Two-sided bounds on the four lowest S levels of charges −3, −1, +6 with masses 2, 1, ∞

Particles 1, 2 and 3 have charges −3, −1, +6 and masses 2, 1, ∞, and move in continuous space. With ħ = 1,
H = p₁²/4 + p₂²/2 − 18/r₁ − 6/r₂ + 3/r₁₂,
where r₁ and r₂ are measured from particle 3.
The S sector has L = 0 and even parity. Its continuum starts at E∞ = −324, the 1s energy of the pair (1, 3). Enclose its lowest levels E₁ ≤ E₂ ≤ E₃ ≤ E₄, relative to the binding energies Bₖ = E∞ − Eₖ.

Bounds and the final ranges are rounded outwards (lower ends down, upper ends up). Gaps, shortfalls and percentages in the text come from the printed numbers, unless stated otherwise.

Dropping the repulsion. Removing the positive term 3/r₁₂ lowers every level and leaves the hydrogenic energies −324/n₁² − 18/n₂², of which those with both particles above 1s lie in the continuum. So E₁ ≥ −342.0000 (1s1s), E₂ ≥ −328.5000 (1s2s), E₃ ≥ −326.0000 (1s3s), E₄ ≥ −325.1250 (1s4s) and E₅ ≥ −324.7200 (1s5s). Particle 1's orbital is named first. The radial functions begin 1s ∝ exp(−36r₁), 1s ∝ exp(−6r₂), 2s ∝ (1 − 3r₂) exp(−3r₂), 3s ∝ (1 − 4r₂ + (8/3)r₂²) exp(−2r₂) and 4s ∝ (1 − 4.5r₂ + 4.5r₂² − 1.125r₂³) exp(−1.5r₂).

Bazley's projection. Part of the repulsion can be put back: summed over the lowest j of these states, Cauchy–Schwarz gives 1/r₁₂ ≥ Σ |m⟩(D⁻¹)ₘₙ⟨n| with Dₘₙ = ⟨m|r₁₂|n⟩. For 1s1s, 1s2s, 1s3s and 1s4s,
D ≈ [0.254, −0.0922, −0.0401, −0.0243; −0.0922, 1.00, −0.308, −0.131; −0.0401, −0.308, 2.25, −0.633; −0.0243, −0.131, −0.633, 4.00],
3D⁻¹ ≈ [12.4, 1.31, 0.453, 0.190; 1.31, 3.31, 0.533, 0.201; 0.453, 0.533, 1.49, 0.255; 0.190, 0.201, 0.255, 0.798],
whose diagonal keeps 72%, 75%, 75% and 72% of their mean repulsions 17.3, 4.42, 1.98 and 1.11. Adding such a matrix, unrounded, to the j energies and diagonalizing gives the bounds below, for some of the j tried. States left out keep their energies, and are named in brackets where they set a bound.
j | up to | E₁ ≥ | E₂ ≥ | E₃ ≥ | E₄ ≥ | E₅ ≥
1 | 1s1s | −330.2120 | −328.5000 (1s2s) | −326.0000 (1s3s) | −325.1250 (1s4s) | −324.7200 (1s5s)
2 | 1s2s | −330.0749 | −326.0000 (1s3s) | −325.1303 | −325.1250 (1s4s) | −324.7200 (1s5s)
4 | 1s4s | −330.0220 | −325.3249 | −324.7200 (1s5s) | −324.5564 | −324.5000 (1s6s)
5 | 1s5s | −330.0143 | −325.3242 | −324.5578 | −324.5000 (1s6s) | −324.3674 (1s7s)
6 | 1s6s | −330.0098 | −325.3237 | −324.5578 | −324.3674 (1s7s) | −324.3053
7 | 1s7s | −330.0070 | −325.3234 | −324.5577 | −324.3053 | −324.2813 (1s8s)
8 | 1s8s | −330.0051 | −325.3231 | −324.5577 | −324.3053 | −324.2223 (1s9s)
9 | 1s9s | −330.0037 | −325.3230 | −324.5577 | −324.3053 | −324.1922
16 | 1s16s | −330.0002 | −325.3225 | −324.5577 | −324.3053 | −324.1922

Temple and Lehmann. Take the bound on E₅ as ρ = −324.1922. No level lies between E₄ and ρ, so (H − E₄)(H + 324.1922) ≥ 0. Any ψ with ⟨H⟩ < −324.1922 and variance σ² then gives E₄ ≥ ⟨H⟩ − σ²/(−324.1922 − ⟨H⟩). Temple's bound uses the fourth Rayleigh–Ritz function, and Lehmann's the function that maximizes the right-hand side, among
ψ = P(Ω) exp(−36r₁ − 0.58r₂) + P(Ω − 1) exp(−36r₁ − 3.6r₂) + P(Ω − 2) exp(−36r₁ − 22r₂),
where each P(n) is any polynomial of degree n in r₁, r₂, r₁₂ (absent for n < 0). For φ = exp(−36r₁ − 0.58r₂), with θᵢ the angle at particle i,
Hφ/φ ≈ −324.17 − 5.42/r₂ + 3/r₁₂,
[H, r₁₂]φ/φ ≈ −1.5/r₁₂ + 18 cos θ₁ + 0.58 cos θ₂,
so a factor 1 + 2r₁₂ cancels φ's pole at r₁₂ = 0. The table gives the Ritz upper bound, that function's variance, the two lower bounds, and the gap from Lehmann to Ritz.
Ω | terms | Ritz | σ² | Temple | Lehmann | gap/B₄ | seconds
1 | 5 | −0.76 | 35100 | – | – | – | 0.01
2 | 15 | −324.264 | 1.73 | −349 | −324.47 | 0.73 | 0.02
3 | 34 | −324.279 | 0.461 | −329.6 | −324.320 | 0.14 | 0.05
4 | 65 | −324.282 | 0.0326 | −324.65 | −324.297 | 0.053 | 0.2
5 | 111 | −324.2832 | 0.00325 | −324.319 | −324.2874 | 0.015 | 0.5
6 | 175 | −324.28323 | 2.27e-4 | −324.2858 | −324.2843 | 0.0038 | 1
7 | 260 | −324.283238 | 6.96e-5 | −324.28401 | −324.28363 | 0.0014 | 4
Up to Ω = 1 the Ritz value exceeds −324.1922, so no lower bound is given. Interval arithmetic certifies −324.28363 ≤ E₄ ≤ −324.283238, and the upper bound gives the scale B₄ ≈ 0.2832.

A certificate of 11 terms:
ψ = (1 − 1.25r₂ + 0.474r₂² − 0.0517r₂³) exp(−36r₁ − 0.58r₂) + (−0.89 − 1.57r₂ + 0.038r₁₂ − 1.9r₂² − 0.0309r₁₂²) exp(−36r₁ − 3.6r₂) + (0.0231 + 0.243r₁₂) exp(−36r₁ − 22r₂)
has ⟨H⟩ ≈ −324.2610 and σ² ≈ 0.00427. Subtracting 0.00427/0.0688 gives E₄ ≥ −324.324, which is 0.14 B₄ short of the upper bound. Refitting without each term in turn, with unrounded coefficients, multiplies the shortfall by 1.5, 1.9, 2.6, 3.7, 1.3, 1.3, 1.1, 1.2, 1.0, 1.1, 1.1. With so few terms the bound is still weaker than Bazley's −324.3053.

Where the slack in E₄ is. By quadrature, each range of the larger distance holds these shares of the Ritz function's probability and variance:
max(r₁, r₂) | probability at Ω = 5 | σ² at Ω = 2 | σ² at Ω = 5
below 0.01 | < 0.1% | 2.6% | 2.7%
0.01 to 0.3 | 0.4% | 91.5% | 93.7%
0.3 to 8 | 44.8% | 5.9% | 3.5%
8 to 20 | 54.8% | < 0.1% | 0.1%
above 20 | < 0.1% | < 0.1% | < 0.1%

Level 3. The lower bound on E₄, rounded down, now serves as ρ = −324.284, with
ψ = P(Ω) exp(−36r₁ − 0.77r₂) + P(Ω − 1) exp(−36r₁ − 4.1r₂) + P(Ω − 2) exp(−36r₁ − 22r₂). Its first term has Hφ/φ ≈ −324.30 − 5.23/r₂ + 3/r₁₂.
Ω | terms | Ritz | σ² | Temple | Lehmann | gap/B₃ | seconds
1 | 5 | −323.97 | 32.7 | – | – | – | 0.01
2 | 15 | −324.488 | 1.05 | −329.7 | −324.63 | 0.28 | 0.02
3 | 34 | −324.5038 | 0.235 | −325.6 | −324.5112 | 0.015 | 0.07
4 | 65 | −324.5047 | 0.0100 | −324.551 | −324.5065 | 0.0036 | 0.2
5 | 111 | −324.5047 | 0.00187 | −324.5132 | −324.5060 | 0.0026 | 0.6
6 | 175 | −324.50472 | 3.84e-4 | −324.5065 | −324.50536 | 0.0013 | 2
7 | 260 | −324.504724 | 1.50e-4 | −324.50541 | −324.50503 | 6.1e-4 | 4
Up to Ω = 1 the Ritz value exceeds −324.284, so no lower bound is given. At Ω = 2, by the unrounded values, Lehmann gives up about 0.012 in ⟨H⟩ to cut σ² from 1.05 to 0.0295. So −324.50503 ≤ E₃ ≤ −324.504724, and the upper bound gives the scale B₃ ≈ 0.5047.

A certificate of 10 terms:
ψ = (1 − 1.45r₂ + 0.737r₂² − 0.117r₂³ − 0.0000134r₂²r₁₂) exp(−36r₁ − 0.77r₂) + (−1.02 − 1.68r₂ − 2.15r₂²) exp(−36r₁ − 4.1r₂) + (0.0213 + 0.205r₂) exp(−36r₁ − 22r₂)
has ⟨H⟩ ≈ −324.35909 and σ² ≈ 0.01144. Subtracting 0.01144/0.07509 gives E₃ ≥ −324.5115, which is 0.013 B₃ short of the upper bound. Refitted without each term in turn, the shortfall grows by factors of 3.2, 4.4, 7.5, 15, 1.0, 3.0, 2.8, 1.7, 1.1, 1.1.

Lehmann's bound on E₃ at Ω = 5, with other proved values of ρ, each rounded down, and its shortfall from the upper bound −324.504724:
level that ρ bounds, and how | ρ | E₃ ≥ | shortfall/B₃
E₄, Bazley, j = 5 | −324.5 | −324.70 | 0.39
E₄, Bazley, j = 16 | −324.306 | −324.5090 | 0.0085
E₄, as above | −324.284 | −324.5060 | 0.0025

Level 2. The lower bound on E₃, rounded down, now serves as ρ = −324.506, with
ψ = P(Ω) exp(−36r₁ − 1.2r₂) + P(Ω − 1) exp(−36r₁ − 5.2r₂) + P(Ω − 2) exp(−36r₁ − 22r₂). Its first term has Hφ/φ ≈ −324.72 − 4.8/r₂ + 3/r₁₂.
Ω | terms | Ritz | σ² | Temple | Lehmann | gap/B₂ | seconds
1 | 5 | −325.09 | 2.77 | −329.9 | −326.07 | 0.86 | 0.01
2 | 15 | −325.138 | 1.366 | −327.3 | −325.26 | 0.11 | 0.02
3 | 34 | −325.1409 | 0.267 | −325.57 | −325.1489 | 0.0070 | 0.07
4 | 65 | −325.1410 | 0.0207 | −325.174 | −325.1447 | 0.0032 | 0.2
5 | 111 | −325.14102 | 0.00419 | −325.1477 | −325.1431 | 0.0018 | 0.6
6 | 175 | −325.141028 | 0.00113 | −325.1429 | −325.14183 | 7.0e-4 | 2
7 | 260 | −325.141028 | 4.43e-4 | −325.14173 | −325.14137 | 3.0e-4 | 4
At Ω = 2, by the unrounded values, Lehmann gives up about 0.36 in ⟨H⟩ to cut σ² from 1.366 to 0.130. So −325.14137 ≤ E₂ ≤ −325.141028, and the upper bound gives the scale B₂ ≈ 1.141.

A certificate of 9 terms:
ψ = (1 − 1.59r₂ + 1.25r₂² − 0.489r₂³) exp(−36r₁ − 1.2r₂) + (−1.04 − 2.02r₂ − 3.75r₂²) exp(−36r₁ − 5.2r₂) + (0.0418 + 0.331r₂) exp(−36r₁ − 22r₂)
has ⟨H⟩ ≈ −324.65887 and σ² ≈ 0.07504. Subtracting 0.07504/0.15287 gives E₂ ≥ −325.1498, which is 0.0077 B₂ short of the upper bound. Refitted without each term in turn, the shortfall grows by factors of 1.4, 1.5, 2.4, 9.5, 1.4, 1.4, 1.2, 1.1, 1.0.

Uncertified moments of three trial functions for E₂, where a cusp is the mean logarithmic slope of ψ at contact:
function | Ritz, Ω = 2 | Lehmann, Ω = 2 | Ritz, Ω = 7
⟨r₁⟩ | 0.04167 | 0.04167 | 0.04167
⟨r₂⟩ | 1.985 | 3.557 | 1.972
⟨r₁₂⟩ | 1.986 | 3.558 | 1.973
⟨1/r₁₂⟩ | 0.7519 | 0.3097 | 0.7582
cusp in r₁ (Kato's value: −36) | −36.00 | −36.00 | −36.00
cusp in r₂ (Kato's value: −6) | −5.910 | −6.698 | −6.002
cusp in r₁₂ (Kato's value: 2) | 0.427 | 0.610 | 1.96

Level 1. The lower bound on E₂, rounded down, now serves as ρ = −325.15, with
ψ = P(Ω) exp(−36r₁ − 5.1r₂) + P(Ω − 1) exp(−36r₁ − 20r₂) + P(Ω − 2) exp(−36r₁ − 82r₂). Its first term has Hφ/φ ≈ −337.005 − 0.9/r₂ + 3/r₁₂.
Ω | terms | Ritz | σ² | Temple | Lehmann | gap/B₁ | seconds
0 | 1 | −326.73 | 125 | −406 | −406 | 17 | 0.01
1 | 5 | −328.47 | 28.5 | −337.1 | −333.4 | 1.1 | 0.01
2 | 15 | −328.61 | 8.19 | −331.0 | −329.11 | 0.11 | 0.02
3 | 34 | −328.630 | 0.936 | −328.90 | −328.665 | 0.0076 | 0.06
4 | 65 | −328.6308 | 0.0790 | −328.654 | −328.6363 | 0.0012 | 0.2
5 | 111 | −328.63085 | 0.0132 | −328.6347 | −328.6324 | 3.3e-4 | 0.6
6 | 175 | −328.63085 | 0.00408 | −328.6321 | −328.63142 | 1.2e-4 | 1
7 | 260 | −328.63085 | 0.00147 | −328.63128 | −328.63108 | 5.0e-5 | 4
At Ω = 2, by the unrounded values, Lehmann gives up about 0.0069 in ⟨H⟩ to cut σ² from 8.19 to 1.72. So −328.63108 ≤ E₁ ≤ −328.63085, and the upper bound gives the scale B₁ ≈ 4.631.

A certificate of 8 terms:
ψ = (1 + 4.3r₂ − 4.6r₁r₂ + 4.6r₁r₁₂) exp(−36r₁ − 5.1r₂) + (0.38 + 2.8r₁₂ + 31r₂r₁₂ − 13r₁₂²) exp(−36r₁ − 20r₂)
has ⟨H⟩ ≈ −328.467 and σ² ≈ 1.96. Subtracting 1.96/3.317 gives E₁ ≥ −329.06, which is 0.093 B₁ short of the upper bound. Refitted without each term in turn, the shortfall grows by factors of 24, 97, 1.9, 1.9, 11, 7.0, 3.0, 2.1.

What mattered for E₁. With the space at Ω = 5 restricted in one way at a time, the unrounded bounds lie this far from the unrounded Ritz value at Ω = 7, in units of B₁:
restriction | terms | Ritz above | Lehmann below
full space | 111 | 4.7e-7 | 3.3e-4
without exp(−36r₁ − 20r₂) | 76 | 2.9e-5 | 0.012
without exp(−36r₁ − 82r₂) | 91 | 6.2e-7 | 3.9e-4
no r₁₂ in P | 46 | 0.0032 | 0.23
even powers of r₁₂ in P | 69 | 3.2e-4 | 0.18
P linear in r₁₂ | 77 | 6.5e-5 | 0.046
P quadratic in r₁₂ | 96 | 2.6e-6 | 0.0032
exact cusps for each exponential | 69 | 6.2e-6 | 0.0031

Bazley's slack. At j = 16, with an eigenvector of about 0.963 1s1s − 0.26 1s2s − 0.059 1s3s − 0.028 1s4s + …, the bound E₁ ≥ −330.0002 falls short of the best upper bound by 0.30 B₁. By the unrounded bounds, adding the single state 2s2s recovers 0.0024% of the shortfall, 2p2p 0.32%, 2p3p 0.029% and 3p2p 0.050%. Adding 2s3s or 3s2s recovers under 0.001%. These gains needn't add, and these states together recover 0.47%.

What follows. Far out, particle 2 feels −3/r, so B = 4.5/ν² defines an effective quantum number ν. The last 3 columns show how far each lower bound falls short of the best upper one, divided by that level's scale.
k | Bₖ | ν | no repulsion | Bazley | Lehmann
1 | 4.63085 to 4.63108 | 0.985 to 0.986 | 2.9 | 0.30 | 5.0e-5
2 | 1.141028 to 1.141370 | 1.985 to 1.986 | 2.9 | 0.16 | 3.0e-4
3 | 0.504724 to 0.505030 | 2.985 to 2.986 | 3.0 | 0.10 | 6.1e-4
4 | 0.283238 to 0.283630 | 3.983 to 3.986 | 3.0 | 0.078 | 0.0014